Barta and Temple with polynomials for a quadratic-plus-quartic potential in a box

(a) A particle in the interval |x| < 1, with ψ = 0 on the boundary, has H = −d²/dx² + V with V = 2x² + 8x⁴ (ħ²/2m = 1). E₀ is its lowest energy. Enclose E₀.
(b) As in (a), with V = 2x² + 12x⁴.

Bounds are rounded outwards (lower ones down, upper ones up), the second level without V is rounded down, and energy variances are rounded up. Gaps and percentages come from the rounded numbers as printed.

(a) The ground state has no node, so work among even states. By symmetry all formulas are written for x > 0.

If ψ > 0 inside, Barta's inequality gives E₀ ≥ inf U, where U = Hψ/ψ.

For ψ = (1 − x²)(1 − x²/5) = 1 − 6x²/5 + x⁴/5, Hψ = 12/5 − 2x²/5 + 28x⁴/5 − 46x⁶/5 + 8x⁸/5, and
  (5 − x²)(U − 12/5) = 62x²/5 + 38x⁴ − 8x⁶ = x⁴(38 − 8x²) + 62x²/5 ≥ 0
so E₀ ≥ 12/5 = 2.4.

For ψ = (1 − x²)(1 − x²/2 + x⁴/6) = 1 − 3x²/2 + 2x⁴/3 − x⁶/6, Hψ = 3 − 6x² + 10x⁴ − 32x⁶/3 + 5x⁸ − 4x¹⁰/3, and
  (6 − 3x² + x⁴)(U − 29/10) = 3/5 − 93x²/10 + 391x⁴/10 − 22x⁶ + 8x⁸ = (x² − 1/8)²[8(x² − 5/4)² + 252/19] + (6241/760)(x² − 49/316)² ≥ 0
so E₀ ≥ 29/10 = 2.9.

Without V the second level of this sector is 9π²/4 > 22. As
  V = 2x² + 8x⁴ ≥ 0
H's second level is E₁ ≥ 22 = ρ. If E₁ ≥ ρ, then (H − E₀)(H − ρ) ≥ 0, so a state of mean energy η < ρ and variance σ² gives Temple's bounds η − σ²/(ρ − η) ≤ E₀ ≤ η.

For ψ = 1 − 4x²/3 + x⁴/3, (H − 3)ψ = −1/3 + 2x² + 13x⁴/3 − 10x⁶ + 8x⁸/3. Averaging over the normalized measure, ⟨xⁿ⟩ = 1/(n + 1). Then
  ‖ψ‖² = ⟨1 − 8x²/3 + 22x⁴/9 − 8x⁶/9 + x⁸/9⟩ = 1 − 8/9 + 22/45 − 8/63 + 1/81 = 1376/2835
  (ψ, (H − 3)ψ) = ⟨−1/3 + 22x²/9 + 14x⁴/9 − 136x⁶/9 + 157x⁸/9 − 62x¹⁰/9 + 8x¹²/9⟩ = −1/3 + 22/27 + 14/45 − 136/63 + 157/81 − 62/99 + 8/117 = 5776/405405
  ‖(H − 3)ψ‖² = ⟨1/9 − 4x²/3 + 10x⁴/9 + 24x⁶ − 23x⁸ − 76x¹⁰ + 1108x¹²/9 − 160x¹⁴/3 + 64x¹⁶/9⟩ = 1/9 − 4/9 + 2/9 + 24/7 − 23/9 − 76/11 + 1108/117 − 32/9 + 64/153 = 28432/153153
so η = 3 + (5776/405405)/(1376/2835) = 37255/12298 and σ² = (28432/153153)/(1376/2835) − (361/12298)² < 0.382. Thus E₀ ≥ 37255/12298 − 0.382/(22 − 37255/12298) > 3.0092.

So 3.0092 ≤ E₀ ≤ 3.0294, a gap of 0.81% of the kinetic energy (2.50). Numerically (uncertified) E₀ ≈ 3.01804. On the same scale the lower bounds 2.4000, 2.9000 and 3.0092 miss it by 25%, 4.7% and 0.35%, and the upper by 0.45%.

(b) For ψ = (1 − x²)(1 − x²/5) = 1 − 6x²/5 + x⁴/5, Hψ = 12/5 − 2x²/5 + 48x⁴/5 − 14x⁶ + 12x⁸/5, and
  (5 − x²)(U − 12/5) = 62x²/5 + 58x⁴ − 12x⁶ = x⁴(58 − 12x²) + 62x²/5 ≥ 0
so E₀ ≥ 12/5 = 2.4.

For ψ = (1 − x²)(1 − x²/2 + x⁴/6) = 1 − 3x²/2 + 2x⁴/3 − x⁶/6, Hψ = 3 − 6x² + 14x⁴ − 50x⁶/3 + 23x⁸/3 − 2x¹⁰, and
  (6 − 3x² + x⁴)(U − 47/16) = 3/8 − 147x²/16 + 1009x⁴/16 − 34x⁶ + 12x⁸ = 12(x⁴ − 17x²/12 + 1/8)² + (6241/192)(x² − 6/79)² + 667x⁴/192 ≥ 0
so E₀ ≥ 47/16 > 2.937.

As
  V = 2x² + 12x⁴ ≥ 0
H's second level is E₁ ≥ 22 = ρ.

For ψ = 1 − 4x²/3 + x⁴/3, (H − 3)ψ = −1/3 + 2x² + 25x⁴/3 − 46x⁶/3 + 4x⁸. Averaging over the normalized measure, ⟨xⁿ⟩ = 1/(n + 1). Then
  ‖ψ‖² = ⟨1 − 8x²/3 + 22x⁴/9 − 8x⁶/9 + x⁸/9⟩ = 1 − 8/9 + 22/45 − 8/63 + 1/81 = 1376/2835
  (ψ, (H − 3)ψ) = ⟨−1/3 + 22x²/9 + 50x⁴/9 − 232x⁶/9 + 245x⁸/9 − 94x¹⁰/9 + 4x¹²/3⟩ = −1/3 + 22/27 + 10/9 − 232/63 + 245/81 − 94/99 + 4/39 = 7120/81081
  ‖(H − 3)ψ‖² = ⟨1/9 − 4x²/3 − 14x⁴/9 + 392x⁶/9 + 49x⁸/9 − 2156x¹⁰/9 + 2716x¹²/9 − 368x¹⁴/3 + 16x¹⁶⟩ = 1/9 − 4/9 − 14/45 + 56/9 + 49/81 − 196/9 + 2716/117 − 368/45 + 16/17 = 34192/89505
so η = 3 + (7120/81081)/(1376/2835) = 39119/12298 and σ² = (34192/89505)/(1376/2835) − (2225/12298)² < 0.755. Thus E₀ ≥ 39119/12298 − 0.755/(22 − 39119/12298) > 3.140.

So 3.140 ≤ E₀ ≤ 3.181, a gap of 1.6% of the kinetic energy (2.53). Numerically (uncertified) E₀ ≈ 3.1535. On the same scale the lower bounds 2.400, 2.937 and 3.140 miss it by 30%, 8.6% and 0.53%, and the upper by 1.1%.